A three-state model of the electric field gradient at Cl5 in oxalyl chloride, bounded by hand

Oxalyl chloride, C₂Cl₂O₂, has the SMILES ClC(=O)C(Cl)=O, whose order numbers its heavy atoms. It is held planar, with these (y, z) in Å and their images under (y, z) → (−y, −z): Cl1 (0.65, 2.05), C2 (−0.40, 0.66), O3 (−1.59, 0.71). Take the Coulomb Hamiltonian Ĥ of 8 electrons (54 more are frozen) in 8 orbitals: 3bg² 3au² 12ag² 13ag² of Hartree–Fock (RHF) in cc-pVDZ, and the span of their 4 most occupied MP2 natural virtuals. A is the electric field gradient at Cl5, Σq(3x² − r²)/r⁵ over all other charges q, about that nucleus, averaged over its C₂h images (in a.u.).

Keep only the RHF determinant Φ and the normalized parts 3bg 13ag → 4au 13bu of ĤΦ and 3au → 4au of AΦ. In that order, rounding defines a finite model. With rows separated by semicolons, the energy above Φ's, in 0.01 Eh, is
H = [0, 6, 0; 6, 114, 3; 0, 3, 50],
and A = −1.276 + 0.1B, with
B = [0, 0, 21; 0, 12, 0; 21, 0, 12].
Enclose ⟨B⟩ in the lowest eigenvector ψ of H, whose eigenvalue is E₀. Bounds are rounded outwards.

The bounds on s² and 2sΔ, and the second proof's energy U, are rounded up before they are used. Widths and the percentage come from the printed numbers.

Without its first row and column, H has Gershgorin discs that start at 114 − 3 = 111 and 50 − 3 = 47. By interlacing, its second eigenvalue is at least β = 47. The discs of B give −21 ≤ B ≤ 33. A trial vector with mean energy U and variance σ² is within an angle of ψ whose sine s obeys s² ≤ σ²/(σ² + (β − U)²). If B has mean b and variance Δ² in it, splitting ψ along and across it gives b − 2sΔ − s²(b + 21) ≤ ⟨B⟩ ≤ b + 2sΔ + s²(33 − b).

Φ itself has U = b = 0, σ² = 6² = 36 and Δ² = 21² = 441. So s² ≤ 36/(36 + 47²) ≈ 0.0161, 2sΔ ≤ 5.33, and ⟨B⟩ lies in [−6, 6].

First-order perturbation theory gives (1, −6/114, 0/50), and 20 times that rounds to v = (20, −1, 0). Then v·v = 401, Hv = (−6, 6, −3) and Bv = (0, −12, 420), so U = −126/401 ≈ −0.314214, σ² = 81/401 − U² ≈ 0.10326, b = 12/401 ≈ 0.030 and Δ² = 176544/401 − b² ≈ 440.3. So s² ≤ 0.10326/(0.10326 + 47.314²) ≈ 4.62×10⁻⁵, 2sΔ ≤ 0.286, and ⟨B⟩ lies in [−0.26, 0.32].

Correcting each entry but the first by its residual over H_ii − U gives (20, −1 − 5.7/114.3, 3/50.3), and 25 times that rounds to v = (500, −26, 1). Then v·v = 250677, Hv = (−156, 39, −28) and Bv = (21, −312, 10512), so U = −79042/250677 ≈ −0.31531413, σ² = 26641/250677 − U² ≈ 0.0068532, b = 29124/250677 ≈ 0.116 and Δ² = 110599929/250677 − b² ≈ 441.2. So s² ≤ 0.0068532/(0.0068532 + 47.315²) ≈ 3.07×10⁻⁶, 2sΔ ≤ 0.0737, and ⟨B⟩ lies in [0.04, 0.19].

A second proof needs no gap. If H + λB − L is positive, its mean in ψ gives λ⟨B⟩ ≥ L − E₀ ≥ L − U, with U = −0.31531 from the last v. Each L is just under the lowest eigenvalue of H + λB, found numerically, at the best of 12 round λ of each sign. For λ = 0.005 and L = −0.31482 that matrix is [0.31482, 6, 0.105; 6, 114.37482, 3; 0.105, 3, 50.37482]. Eliminating from the last row up, exactly but shown rounded, leaves [0.314601, 5.993747; 5.993747, 114.196159], and finally 0.314601 − 5.993747²/114.196159 ≈ 1×10⁻⁵. All pivots are positive, so ⟨B⟩ ≥ (−0.31482 + 0.31531)/0.005 = 0.098.

For λ = −0.005 and L = −0.31646 that matrix is [0.31646, 6, −0.105; 6, 114.25646, 3; −0.105, 3, 50.25646]. Eliminating from the last row up, exactly but shown rounded, leaves [0.316241, 6.006268; 6.006268, 114.077379], and finally 0.316241 − 6.006268²/114.077379 ≈ 6×10⁻⁶. All pivots are positive, so ⟨B⟩ ≤ (−0.31646 + 0.31531)/(−0.005) = 0.23.

The second proof's interval is 1.1 times narrower than the first proof's best. Together they put ⟨B⟩ in [0.098, 0.19], and this model's ⟨A⟩ in [−1.2662, −1.257] a.u. Diagonalization (uncertified) gives E₀ = −0.31541, a second eigenvalue of 49.9 against β = 47, and ⟨B⟩ = 0.164, of whose size the width is 56%. With all ¹Ag states of these orbitals, ⟨A⟩ would be −1.10; the bounds cover neither the truncation nor the rounding.